A Delsarte–Yudin test of a Reed–Solomon code of length 7 and dimension 3 over GF(8) as a ground state of 1/(r² + 1)² on S⁴⁸

N = 512 classical particles lie on the unit sphere in ℝ⁴⁹, and r is the chord between two. The energy E sums 1/(r² + 1)² over all 130816 pairs, and E₀ is its minimum. The candidate is the values of all polynomials of degree below 3 over GF(8) at 7 fixed points, with each symbol replaced by a vertex of a regular simplex in ℝ⁷ centred at 0 and the whole vector normalized.

Bounds are rounded outwards (lower ones down, upper ones up). Unlike other decimals, differences from a bound (also as percentages) use its printed value.

Words that differ in w places have the inner product 1 − (8/49)w. Any 3 symbols determine a word, so inclusion–exclusion counts its partners as 147 at w = 5, 147 at w = 6, 217 at w = 7.

With t = x·y = 1 − r²/2, a pair has f(t) = 1/(3 − 2t)². The zonal polynomials of S⁴⁸ are P₁ = t, P₂ = (49t² − 1)/48, P₃ = (17t³ − t)/16, P₄ = (901t⁴ − 102t² + 1)/800, P₅ = (583t⁵ − 106t³ + 3t)/480, … Decimals are calculated from unrounded values, and then rounded.
t | partners n | f | P₂ | P₃ | P₄ | P₅
−1/7 | 217 | 49/529 | 0 | 2/343 | −53/60025 | −27/84035
1/49 | 147 | 2401/21025 | −1/49 | −149/117649 | 6901/5764801 | 0.00012568
9/49 | 147 | 2401/16641 | 2/147 | −576/117649 | −0.0017695 | 3.3486×10⁻⁵
So E/N = ½ Σ n f = 29.04834. The candidate's structure factors S_k = 1 + Σ n P_k are S₁ = 0, S₂ = 0, S₃ = 3264/2401, S₄ = 0.72425, S₅ = 0.95368, so it's a 2-design. Any configuration's S_k are sums of squares, and for h = Σ c_k P_k,
2E/N = 512c₀ − h(1) + Σ n (f − h) + Σ_(k≥1) c_k S_k.
A bound needs h ≤ f and c₁, c₂, … ≥ 0.

Interpolating f at its own −1/7, −1/7, 1/49, 1/49, 9/49, 9/49 gives Newton coefficients 49/529, 1372/12167, 0.1185243, 0.1087027, 0.1069994, 0.09983729, and h = 0.1142694 + 0.1564296 P₁ + 0.1576261 P₂ + 0.1406897 P₃ + 0.1004323 P₄ + 0.0821988 P₅. It proves E₀/N ≥ 28.8771, and misses the candidate by (c₃S₃ + c₄S₄ + c₅S₅)/2 ≈ 0.171.

In an ideal 3-design, the 511 partners would have Σt = −1, Σt² = 463/49, Σt³ = −1. Gauss quadrature puts them at the roots of 3773t² + 392t − 69, that is at −0.1968, 0.0929, with weights 167.33, 343.67. Let h touch f nearby. The divided differences of f at −1/5, −1/5, 1/7, 1/7 are
order 0: 25/289, 25/289, 49/361, 49/361
order 1: 500/4913, 14980/104329, 1372/6859
order 2: 0.1219558, 0.164631
order 3: 0.1244693
Newton's products expand as
t + 1/5 = 1/5 + P₁
(t + 1/5)² = 74/1225 + (2/5) P₁ + (48/49) P₂
(t + 1/5)²(t − 1/7) = −4/8575 + (124/2975) P₁ + (432/1715) P₂ + (16/17) P₃
So h = 0.1141684 + 0.1557411 P₁ + 0.1508201 P₂ + 0.1171476 P₃. The slack f − h = (4900/33698267)(t + 1/5)²(t − 1/7)²(1607 − 856t)/(3/2 − t)² is nonnegative on [−1, 1). Hence E₀/N ≥ (512c₀ − h(1))/2 ≈ (512 × 0.1141684 − 0.5378772)/2, and
28.9581 ≤ E₀/N ≤ 29.0484.

These bounds differ by 0.0903, which is 61% of the 0.149 saved over random positions. Of the slack, 3.0% comes from t = −1/7, 6.3% from t = 1/49, 2.4% from t = 9/49 and 88.3% from S₃.

Lower degrees give 28.31 (degree 1, contacts at −0.002) and 28.68 (degree 2, contacts at −1, 0.017).